A massless particle in a sum of two powers in two dimensions: local-energy bounds for a nonlocal operator

In the continuum in two dimensions (ħ = c = 1), H = |p| + V(r), where |p| = √(−∇²) and V = r² + r^(3/2). Bound the lowest level E for m = 0, |m| = 1 and |m| = 3. Gaps are relative to the kinetic energy.

Bounds are rounded outwards (lower ones down, upper ones up). Gaps come from the printed numbers.

Dividing out r^|m| turns each sector into the radial problem in D = 2 + 2|m| dimensions. The kernel of |p| is negative off the diagonal, so Barta's inequality survives: E ≥ inf L, with L = V + (|p|ψ)/ψ, for any positive ψ. Take ψ = z^h Q(z), with z = a²/(a² + r²), h = (D + 1)/2 and a polynomial Q. Since z^h is the Poisson kernel, |p| acts on it by a derivative in a, and further derivatives give |p|z^(h+j) = z^h Tⱼ(z)/a, with T₀ = 2hz − 1 and Tⱼ₊₁ = Tⱼ + [Tⱼ/2 − (1 − z)(hTⱼ + zTⱼ′)]/(h + j). For each number of terms, a is chosen anew and linear programs choose Q, which is rounded to integers, and interval arithmetic proves each infimum. The tables show L at a few radii, the Ritz upper bound from the same functions, and the gap between the two bounds.

For m = 0, D = 2, and the recursion starts with T₀ = −1 + 3z, T₁ = −1/3 − 2z + 5z², T₂ = −1/5 − 3z/5 − 3z² + 7z³ and T₃ = −1/7 − 12z/35 − 6z²/7 − 4z³ + 9z⁴.
- a = 1 and Q = 1 give L = V + (−1 + 3z) ≥ 1.99, tightest at r ≈ 0.43. This ψ has ⟨|p|⟩ = 1 and ⟨V⟩ ≈ 1.83304.
- a = 1.2 and Q = 1 + 2969z give L = V + (−14860 − 89025z + 222675z²)/(18Q) ≥ 2.14, tightest at r ≈ 0.64.
- a = 1.5 and Q = 1 − 9z + 36z² give L = V + (−52 − 6z − 1530z² + 2520z³)/(15Q) ≥ 2.218, tightest at r ≈ 0 and 0.74.
- a = 1.5 and Q = 3 − 22z + 60z² − 8z³ give L = V + (−1370 + 4146z − 59460z² + 94920z³ − 15120z⁴)/(315Q) ≥ 2.223, tightest at r ≈ 0 and 0.84.
- a = 1.2 and Q = 23 − 262z + 1334z² − 1187z³ + 233z⁴ + 91z⁵ give L ≥ 2.2449, tightest at r ≈ 0.49 and 1.0.
terms | L(0.1) | L(0.3) | L(0.6) | L(1.2) | L(3) | lower | upper | gap | lower bound's time
1 | 2.01 | 2.01 | 2.03 | 2.98 | 13.50 | 1.99 | 2.834 | 59% | 8 ms
2 | 2.23 | 2.21 | 2.14 | 2.62 | 11.10 | 2.14 | 2.263 | 8.6% | 0.2 s
3 | 2.235 | 2.252 | 2.226 | 2.356 | 4.379 | 2.218 | 2.2507 | 2.3% | 0.2 s
4 | 2.241 | 2.262 | 2.240 | 2.276 | 6.789 | 2.223 | 2.2506 | 1.9% | 0.2 s
6 | 2.2571 | 2.2522 | 2.2465 | 2.2495 | 4.979 | 2.2449 | 2.25007 | 0.36% | 0.4 s
With up to eight terms Ritz reaches 2.25004, which leaves a gap of 0.36% of the kinetic energy, itself about 1.43.

For |m| = 1, D = 4, and the recursion starts with T₀ = −1 + 5z, T₁ = −1/5 − 2z + 7z², T₂ = −3/35 − 3z/7 − 3z² + 9z³ and T₃ = −1/21 − 4z/21 − 2z²/3 − 4z³ + 11z⁴.
- a = 1 and Q = 1 give L = V + (−1 + 5z) ≥ 3.4, tightest at r ≈ 0.81. This ψ has ⟨|p|⟩ = 2 and ⟨V⟩ ≈ 1.9111.
- a = 1.2 and Q = 1 + 35z give L = V + (−40 − 325z + 1225z²)/(6Q) ≥ 3.47, tightest at r ≈ 0.88.
- a = 1.5 and Q = 1 − 8z + 41z² give L = V + (−204 + 240z − 12530z² + 25830z³)/(105Q) ≥ 3.572, tightest at r ≈ 0.86.
- a = 1.5 and Q = 4 − 30z + 72z² − 25z³ give L = V + (−626 + 11320z − 85960z² + 157080z³ − 57750z⁴)/(315Q) ≥ 3.634, tightest at r ≈ 0.94.
- a = 1.2 and Q = 114 − 1345z + 5930z² − 8385z³ + 5203z⁴ − 1212z⁵ give L ≥ 3.6578, tightest at r ≈ 0.59 and 1.1.
terms | L(0.15) | L(0.4) | L(0.8) | L(2) | L(4) | lower | upper | gap | lower bound's time
1 | 3.97 | 3.72 | 3.40 | 6.83 | 23.29 | 3.4 | 3.912 | 22% | 6 ms
2 | 3.97 | 3.80 | 3.48 | 6.18 | 21.49 | 3.47 | 3.678 | 8.9% | 80 ms
3 | 3.751 | 3.705 | 3.577 | 5.341 | 19.27 | 3.572 | 3.6642 | 4.0% | 0.1 s
4 | 3.666 | 3.685 | 3.642 | 3.729 | 23.40 | 3.634 | 3.6632 | 1.3% | 0.3 s
6 | 3.6764 | 3.6648 | 3.6598 | 3.6689 | 22.93 | 3.6578 | 3.66191 | 0.18% | 0.3 s
With up to eight terms Ritz reaches 3.66179, which leaves a gap of 0.17% of the kinetic energy, itself about 2.33.

For |m| = 3, D = 8, and the recursion starts with T₀ = −1 + 9z, T₁ = −1/9 − 2z + 11z², T₂ = −1/33 − 3z/11 − 3z² + 13z³ and T₃ = −5/429 − 12z/143 − 6z²/13 − 4z³ + 15z⁴.
- a = 1.2 and Q = 1 give L = V + (−5 + 45z)/6 ≥ 5.59, tightest at r ≈ 1.0. This ψ has ⟨|p|⟩ = 10/3 and ⟨V⟩ ≈ 2.6945.
- a = 0.8 and Q = 11 − 25z + 16z² give L = V + (−4310 + 71595z − 159885z² + 102960z³)/(396Q) ≥ 5.66, tightest at r ≈ 1.1.
- a = 2 and Q = 1 + 7070z − 26504z² + 27246z³ give L = V + (−387331 − 11826261z + 186237810z² − 583700832z³ + 525984030z⁴)/(2574Q) ≥ 5.783, tightest at r ≈ 0 and 1.4.
- a = 1.5 and Q = 132 − 949z + 2033z² − 229z³ − 1712z⁴ + 924z⁵ give L ≥ 5.8311, tightest at r ≈ 0.69 and 1.2.
- With two terms the search removed under 15% of the error, so no bound is listed.
terms | L(0.2) | L(0.6) | L(1.2) | L(2.5) | L(6) | lower | upper | gap | lower bound's time
1 | 6.59 | 5.99 | 5.67 | 10.77 | 50.15 | 5.59 | 6.028 | 12% | 8 ms
3 | 11.32 | 5.72 | 5.68 | 10.50 | 49.95 | 5.66 | 5.891 | 6.2% | 0.2 s
4 | 5.824 | 5.844 | 5.794 | 11.187 | 50.50 | 5.783 | 5.8381 | 1.5% | 0.3 s
6 | 5.9227 | 5.8330 | 5.8313 | 8.910 | 50.88 | 5.8311 | 5.83539 | 0.12% | 0.3 s
With up to eight terms Ritz reaches 5.83537, which leaves a gap of 0.11% of the kinetic energy, itself about 3.72.

The step from m = 0 to |m| = 1 is between 1.4077 and 1.4169.